An exotic atom with two p̄ and two μ⁻ around a charge 8

Two p̄ and two μ⁻, with masses rounded to 9 and 1, move in the continuum around a fixed point charge, with Coulomb forces alone: H = Σ (pᵢ²/(2mᵢ) − 8/rᵢ) + Σ 1/rᵢⱼ. The p̄ are spin-½ fermions. The μ⁻ are spin-½ fermions. Bound the lowest energy E.

Final and intermediate bounds are rounded outwards (lower ones down, upper ones up). Gaps come from the printed bounds.

1. No repulsion. The 1s orbitals have exponents 72 and 8 and energies −288 and −32, so E ≥ −2·288 − 2·32 = −640.

2. Pair projections. By Cauchy–Schwarz, 1/rᵢⱼ is at least 1/⟨rᵢⱼ⟩ times the projector on both being in 1s. For 1s exponents a and b, ⟨r⟩ = 3/(2a) + 3/(2b) − (3a² + 7ab + 3b²)/(2(a + b)³). With lengths in units of 1/8:
p̄p̄: ⟨r⟩ = 35/(16·9) ≤ 0.2431, and 8/0.2431 ≥ 32.908
p̄μ⁻: ⟨r⟩ = 3/18 + 3/2 − (3·9² + 7·9 + 3·1²)/(2·10³) ≤ 1.513, and 8/1.513 ≥ 5.287
μ⁻μ⁻: ⟨r⟩ = 35/16 ≤ 2.188, and 8/2.188 ≥ 3.656
Leaving 1s costs at least 216 for p̄ and 24 for μ⁻. The projectors commute, so it's enough to list the extra energy by how many of each species stay in 1s:
(2, 2): 32.908 + 4·5.287 + 3.656 = 57.712
(2, 1): 24 + 32.908 + 2·5.287 = 67.482
(2, 0): 2·24 + 32.908 = 80.908
(1, 2): 216 + 2·5.287 + 3.656 = 230.23
In all other cases the excitations alone cost more than the first row. The least is at (2, 2), so E ≥ −640 + 57.712 ≥ −582.29.

3. A trial state. The orbital e^(−ar) has ⟨p²⟩ = a² and ⟨1/r⟩ = a, and repels e^(−br) by ab(a² + 3ab + b²)/(a + b)³. Use e^(−70r) for p̄ and e^(−6r) for μ⁻, with opposite spins for the two p̄ and for the two μ⁻.
p̄: 70²/18 − 8·70 ≤ −287.77
μ⁻: 6²/2 − 8·6 = −30
p̄p̄: ⟨1/r⟩ = 5·70/8 = 43.75
p̄μ⁻: ⟨1/r⟩ = 70·6·(70² + 3·70·6 + 6²)/76³ ≤ 5.929
μ⁻μ⁻: ⟨1/r⟩ = 5·6/8 = 3.75
E ≤ −2·287.77 − 2·30 + 43.75 + 4·5.929 + 3.75 ≤ −564.32.

Result: −582.29 ≤ E ≤ −564.32. The gap is 23.7% of the trial energy's rise above step 1, 75.68. The trial orbitals correspond to charges of about 7.78 for p̄ and 6.00 for μ⁻.

Second case. Two p̄ and two μ⁻, with masses rounded to 9 and 1, move in the continuum around a fixed point charge, with Coulomb forces alone: H = Σ (pᵢ²/(2mᵢ) − 12/rᵢ) + Σ 1/rᵢⱼ.

1. No repulsion. The 1s orbitals have exponents 108 and 12 and energies −648 and −72, so E ≥ −2·648 − 2·72 = −1440.

2. Pair projections. With lengths in units of 1/12:
p̄p̄: ⟨r⟩ = 35/(16·9) ≤ 0.2431, and 12/0.2431 ≥ 49.36
p̄μ⁻: ⟨r⟩ = 3/18 + 3/2 − (3·9² + 7·9 + 3·1²)/(2·10³) ≤ 1.513, and 12/1.513 ≥ 7.93
μ⁻μ⁻: ⟨r⟩ = 35/16 ≤ 2.188, and 12/2.188 ≥ 5.48
Leaving 1s costs at least 486 for p̄ and 54 for μ⁻.
(2, 2): 49.36 + 4·7.93 + 5.48 = 86.56
(2, 1): 54 + 49.36 + 2·7.93 = 119.22
(1, 2): 486 + 2·7.93 + 5.48 = 507.34
In all other cases the excitations alone cost more than the first row. The least is at (2, 2), so E ≥ −1440 + 86.56 ≥ −1353.5.

3. A trial state. Use e^(−105r) for p̄ and e^(−10r) for μ⁻, with opposite spins for the two p̄ and for the two μ⁻.
p̄: 105²/18 − 12·105 = −647.5
μ⁻: 10²/2 − 12·10 = −70
p̄p̄: ⟨1/r⟩ = 5·105/8 ≤ 65.63
p̄μ⁻: ⟨1/r⟩ = 105·10·(105² + 3·105·10 + 10²)/115³ ≤ 9.86
μ⁻μ⁻: ⟨1/r⟩ = 5·10/8 = 6.25
E ≤ −2·647.5 − 2·70 + 65.63 + 4·9.86 + 6.25 ≤ −1323.6.

Result: −1353.5 ≤ E ≤ −1323.6. The gap is 25.7% of the trial energy's rise above step 1, 116.4. The trial orbitals correspond to charges of about 11.7 for p̄ and 10.0 for μ⁻.